Pairing of 14 active neutrons in the orbits above ¹³²Sn: quasi-spin bounds

Above a frozen core, the model keeps four levels (f7/2, p3/2, p1/2, h9/2) at ε = 0, 0.9, 1.4, 1.6 MeV, with room for 4, 2, 1, 5 time-reversed pairs. Of the 14 neutrons, one in f7/2 and one in h9/2 stay unpaired (seniority 2), and their fixed energy 1.6 is left out. With p_j pairs in level j, and S₊ = Σ S_j₊ creating a pair in any state,
H = 1.8 p₂ + 2.8 p₃ + 3.2 p₄ − G S₊S₋, G = 0.4 MeV.
Bound the lowest energy E in this sector.

Bounds are rounded outwards (lower ones down, upper ones up), and the terms that go into them to the safe side. Gaps come from the printed numbers, unless stated otherwise.

Blocking leaves Ω = 3, 2, 1, 4 places for 6 pairs. The levels are quasi-spins 3/2, 1, 1/2, 2, with S_j₊S_j₋ = p_j(Ω_j − p_j + 1). The Fermi sea p = (3, 2, 1, 0) gives E ≤ 6.4 − 0.4·(3·1 + 2·1 + 1·1) = 4. The total quasi-spin is ≤ 5, so its Casimir gives S₊S₋ ≤ 6·5 = 30 and E ≥ 6.4 − 0.4·30 = −5.6. The state φ that attains 30 fills each level to 3/5, and has energy (3/5)·19.2 − 12 ≤ −0.48.

Pair vibrations (RPA). Close the lowest two levels, with five pairs and energy 3.6. Let b = S_j₋/√Ω_j above and S_j₊/√Ω_j below. Then b†b is at most the number of excitations and [b, b†] ≤ 1, so Bogoliubov's sum of squares for true bosons, if stable, still bounds H from below. Give the bosons the coupling 0.079, and bound the other 0.321 of G by the Casimir. The modes solve
3/z + 2/(z − 1.8) + 1/(2.8 − z) + 4/(3.2 − z) = 1/0.079.
At z = 2.465 the left side is at most 1.218 + 3.008 + 2.986 + 5.443 < 1/0.079, so this chemical potential is stable, and the roots below that are ≤ 0.246 and 2.134. Their shifts from the closed levels give the zero-point energy, and the extra pair counts at the chemical potential, so E ≥ 3.6 + 2.465 − (0.246 − 0) − (2.134 − 1.8) − 0.321·30 ≥ −4.15.

Schur complement. The state φ draws 6 of 10 places without replacement, so its energy variance is (6·4/9)·[55.28/10 − (19.2/10)²] ≤ 4.911. Orthogonal to φ the quasi-spin is ≤ 4, so S₊S₋ ≤ 5·4 and H ≥ 6.4 − 0.4·20 = −1.6. The lower root of (−0.48 − E)(−1.6 − E) = 4.911 gives E ≥ −3.33.

Barta. No off-diagonal element of H is positive, so E is at least the least local energy Hψ/ψ of any ψ > 0. With the amplitude Π x_j^p_j on each placement of the 6 pairs, Hψ/ψ = Σ 2ε_j p_j − G[6 + (Σ p_j/x_j)(Σ (Ω_j − p_j) x_j)]. For x = 1, 0.727, 0.558, 0.491, the five lowest of the 20 fillings p and the highest are
(3, 2, 0, 1): 6.8 − 0.4·(6 + 7.7877·2.031) ≥ −1.927
(3, 2, 1, 0): 6.4 − 0.4·(6 + 7.5432·1.964) ≥ −1.926
(3, 0, 0, 3): 9.6 − 0.4·(6 + 9.11·2.503) ≥ −1.921
(1, 0, 1, 4): 15.6 − 0.4·(6 + 10.93876·3.454) ≥ −1.913
(0, 1, 1, 4): 17.4 − 0.4·(6 + 11.3143·3.727) ≥ −1.868
(1, 2, 1, 2): 12.8 − 0.4·(6 + 9.6165·2.982) ≥ −1.071
So E ≥ −1.927.

Two-level pieces. Write H as a sum of three pieces, each with one step of the spectrum and a share of G, so that E is at least the sum of their minima. With q pairs above level k, a piece is tridiagonal in q, for two quasi-spins that Perron–Frobenius makes maximal.
k | piece | quasi-spins | q | lowest ≥
1 | 1.8 q − 0.196 S₊S₋ | 3/2, 7/2 | 3 to 6 | 0.886
2 | 1 q − 0.144 S₊S₋ | 5/2, 5/2 | 1 to 5 | −1.781
3 | 0.4 q − 0.06 S₊S₋ | 3, 2 | 0 to 4 | −1.016
Piece 1 has diagonal (1.872, 3.28, 5.472, 8.448) and off-diagonal −0.196·(√48, √60, 6). Shifted by −0.886, its pivots are 0.986, 0.524, 0.186, 0.13 > 0.
Piece 2 has diagonal (−0.44, −0.304, 0.408, 1.696, 3.56) and off-diagonal −0.144·(√40, √72, √72, √40). Shifted by 1.781, its pivots are 1.34, 0.858, 0.450, 0.158, 0.10 > 0.
Piece 3 has diagonal (−0.36, −0.44, −0.28, 0.12, 0.76) and off-diagonal −0.06·(√24, √60, √72, √48). Shifted by 1.016, its pivots are 0.656, 0.444, 0.250, 0.0985, 0.022 > 0.
Summing all three, E ≥ −1.911.

The projected BCS state (S₁₊ + 0.66 S₂₊ + 0.51 S₃₊ + 0.45 S₄₊)⁶|blocked⟩/6! has a squared norm of about 1.33, the t⁶ coefficient of (1 + t)³ (1 + 0.4356 t)² (1 + 0.2601 t) (1 + 0.2025 t)⁴. It has ⟨p⟩ ≈ 2.46, 1.29, 0.506, 1.74 and, from unrounded values, Σ 2ε_j⟨p_j⟩ ≤ 9.31771 and ⟨S₊S₋⟩ ≥ 27.35897, so E ≤ 9.31771 − 0.4·27.35897 ≤ −1.6258. Barta's least and greatest local energies Hψ/ψ for a converged ψ > 0 (20 components, 10 ms) give −1.6280 ≤ E ≤ −1.6279, with ⟨p⟩ ≈ 2.45, 1.29, 0.499, 1.75. That upper bound is a gain of 5.6279 MeV on the sea, of which this projected state misses 0.037%.

The column G = 0.4 gives the gap from each lower bound above to −1.6279, as a share of that gain. The other two use their own gains, and retuned, unrounded bounds.
method | G = 0.1 | G = 0.4 | G = 1.6 | time
Casimir | 497% | 71% | 14% | <1 ms
bosons | 135% | 45% | 10% | 70 ms
Schur | 488% | 30% | 0.39% | <1 ms
Barta | 47% | 5.3% | 0.33% | 20 ms
two-level pieces | 73% | 5.0% | 0.23% | 20 ms